Ground-state positivity for the XYZ model on a triangle

Each site has a spin ½ with Pauli matrices X, Y, Z, and a string is a product of these. Without a trial state, bound ⟨O⟩ from below in every ground state, for
  (a) H = −3X₁X₂ − 3X₁X₃ − 3X₂X₃ − Y₁Y₂ − Y₁Y₃ − Y₂Y₃ + 2Z₁Z₂ + 2Z₁Z₃ + 2Z₂Z₃
    O = −Z₁Z₂
  (b) H = −2X₁X₂ − 2X₁X₃ − 2X₂X₃ − 2Y₁Y₂ − 2Y₁Y₃ − 2Y₂Y₃ + Z₁Z₂ + Z₁Z₃ + Z₂Z₃
    O = X₂X₃

(a) No operator A can lower a ground state's energy E₀, so ⟨A†[H, A]⟩ = ⟨A†(H − E₀)A⟩ ≥ 0. Write Re for the Hermitian part. A commutator with H has mean 0 in any eigenstate. Take
  A₁ = 3Y₂Y₃ + 7iX₁Z₂Y₃ − 5iX₁Y₂Z₃ − 6Y₁Y₂ − 6X₂X₃
    [H, A₁] = −18iX₁Z₂Y₃ − 12Y₂Y₃ + 12Z₂Z₃ − 14Z₁Z₂ + 18X₁X₃ + 6iX₁Y₂Z₃ − 6X₁X₂ + 24iY₁Z₂X₃ − 28Y₁Y₃ − 36iZ₁X₂Y₃ + 10Z₁Z₃ + 20Y₁Y₂ + 12iY₁X₂Z₃
    Re(A₁†[H, A₁]) = −312 − 114X₁X₂ + 240X₂X₃ + 42X₁X₃ − 184Z₁Z₃ + 108Y₂Y₃ − 430Y₁Y₂ − 400Z₁Z₂ + 158Y₁Y₃ − 300Z₂Z₃
  i[H, Y₁Z₂X₃]/2 = 3Z₁Z₂ − 3Y₁Y₂ + X₂X₃ − Z₂Z₃ + 2X₁X₃ − 2Y₁Y₃, whose mean is 0
  i[H, Z₁Y₂X₃]/2 = −3Y₁Y₂ + 3Z₁Z₂ + X₁X₃ − Z₁Z₃ + 2X₂X₃ − 2Y₂Y₃, whose mean is 0
  i[H, X₁Z₂Y₃]/2 = −3Y₂Y₃ + 3Z₂Z₃ − Z₁Z₂ + X₁X₂ − 2Y₁Y₃ + 2X₁X₃, whose mean is 0
  i[H, Z₁X₂Y₃]/2 = −3Y₁Y₃ + 3Z₁Z₃ + X₁X₂ − Z₁Z₂ − 2Y₂Y₃ + 2X₂X₃, whose mean is 0
Let W = Re(A₁†[H, A₁]) − 48(i[H, Y₁Z₂X₃]/2) − 101(i[H, Z₁Y₂X₃]/2) + 84(i[H, X₁Z₂Y₃]/2) + 29(i[H, Z₁X₂Y₃]/2), and compare it with O term by term:
operator | coefficient in W | in 960·O
Z₁Z₂ | −400 − 48·3 − 101·3 + 84·(−1) + 29·(−1) = −960 | −960
X₁X₂ | −114 + 84 + 29 = −1 | 0
X₂X₃ | 240 − 48 − 101·2 + 29·2 = 48 | 0
X₁X₃ | 42 − 48·2 − 101 + 84·2 = 13 | 0
Z₁Z₃ | −184 − 101·(−1) + 29·3 = 4 | 0
Y₂Y₃ | 108 − 101·(−2) + 84·(−3) + 29·(−2) = 0 | 0
Y₁Y₂ | −430 − 48·(−3) − 101·(−3) = 17 | 0
Y₁Y₃ | 158 − 48·(−2) + 84·(−2) + 29·(−3) = −1 | 0
Z₂Z₃ | −300 − 48·(−1) + 84·3 = 0 | 0
1 | −312 | 0
So 960·O = W + 312 + X₁X₂ − 48X₂X₃ − 13X₁X₃ − 4Z₁Z₃ − 17Y₁Y₂ + Y₁Y₃. As ⟨W⟩ ≥ 0 and no string's mean exceeds 1 in size, ⟨O⟩ ≥ (312 − 1 − 48 − 13 − 4 − 17 − 1)/960 = 0.2375.

Numerically (uncertified) the least mean is 0.278, of which the bound proves 85%.

(b) Take
  A₁ = 3Y₁Y₃ + 4iY₁X₂Z₃ + iZ₁X₂Y₃ − 3Z₁Z₃ + 3Y₁Y₂
    [H, A₁] = −24iZ₁X₂Y₃ + 20Z₁Z₃ − 20Y₁Y₃ − 30iY₁X₂Z₃ − 4Z₁Z₂ − 18iY₁Z₂X₃ − 2Y₂Y₃ − 16Z₂Z₃ − 6iX₁Z₂Y₃ + 6iX₁Y₂Z₃ + 18X₂X₃ + 12X₁X₂ − 8Y₁Y₂
    Re(A₁†[H, A₁]) = −288 + 274X₁X₂ − 246X₁X₃ + 316X₂X₃ − 164Z₂Z₃ + 70Y₁Y₂ + 16Z₁Z₂ + 78Y₁Y₃ − 48Z₁Z₃ − 152Y₂Y₃
  A₂ = 3Z₁Z₂ − 5iZ₁Y₂X₃ − 3Y₁Y₂ + 2iX₁Z₂Y₃ − Z₁Z₃
    [H, A₂] = 20Y₁Y₂ + 24iY₁Z₂X₃ − 28Z₁Z₂ + 2Y₂Y₃ + 2iY₁X₂Z₃ + 28iZ₁Y₂X₃ + 8Z₂Z₃ − 4Y₁Y₃ + 10iX₁Y₂Z₃ − 16iZ₁X₂Y₃ + 8X₁X₂ − 16X₁X₃ − 12iX₁Z₂Y₃ + 20Z₁Z₃ − 10X₂X₃
    Re(A₂†[H, A₂]) = −328 − 270X₁X₂ + 268X₁X₃ + 332X₂X₃ + 32Z₁Z₃ + 204Y₂Y₃ + 34Y₁Y₂ − 42Z₁Z₂ + 20Y₁Y₃ + 194Z₂Z₃
  i[H, Y₁Z₂X₃]/2 = 2Z₁Z₂ − 2Y₁Y₂ + 2X₂X₃ − 2Z₂Z₃ + X₁X₃ − Y₁Y₃, whose mean is 0
  i[H, Y₁X₂Z₃]/2 = 2Z₁Z₃ − 2Y₁Y₃ − 2Z₂Z₃ + 2X₂X₃ + X₁X₂ − Y₁Y₂, whose mean is 0
  i[H, Z₁Y₂X₃]/2 = −2Y₁Y₂ + 2Z₁Z₂ + 2X₁X₃ − 2Z₁Z₃ + X₂X₃ − Y₂Y₃, whose mean is 0
  i[H, Z₁X₂Y₃]/2 = −2Y₁Y₃ + 2Z₁Z₃ + 2X₁X₂ − 2Z₁Z₂ − Y₂Y₃ + X₂X₃, whose mean is 0
Let W = Re(A₁†[H, A₁]) + Re(A₂†[H, A₂]) + 19(i[H, Y₁Z₂X₃]/2) − 4(i[H, Y₁X₂Z₃]/2) + 15(i[H, Z₁Y₂X₃]/2) + 27(i[H, Z₁X₂Y₃]/2):
operator | in W | in 720·O
X₂X₃ | 316 + 332 + 19·2 − 4·2 + 15 + 27 = 720 | 720
X₁X₂ | 274 − 270 − 4 + 27·2 = 54 | 0
X₁X₃ | −246 + 268 + 19 + 15·2 = 71 | 0
Z₂Z₃ | −164 + 194 + 19·(−2) − 4·(−2) = 0 | 0
Y₁Y₂ | 70 + 34 + 19·(−2) − 4·(−1) + 15·(−2) = 40 | 0
Z₁Z₂ | 16 − 42 + 19·2 + 15·2 + 27·(−2) = −12 | 0
Y₁Y₃ | 78 + 20 + 19·(−1) − 4·(−2) + 27·(−2) = 33 | 0
Z₁Z₃ | −48 + 32 − 4·2 + 15·(−2) + 27·2 = 0 | 0
Y₂Y₃ | −152 + 204 + 15·(−1) + 27·(−1) = 10 | 0
1 | −288 − 328 = −616 | 0
So 720·O = W + 616 − 71X₁X₃ − 40Y₁Y₂ + 12Z₁Z₂ − 33Y₁Y₃ − 10Y₂Y₃ − 54X₁X₂. Thus ⟨O⟩ ≥ (616 − 71 − 40 − 12 − 33 − 10 − 54)/720 = 0.55.

Numerically the least mean is 0.667, of which the bound proves 82%.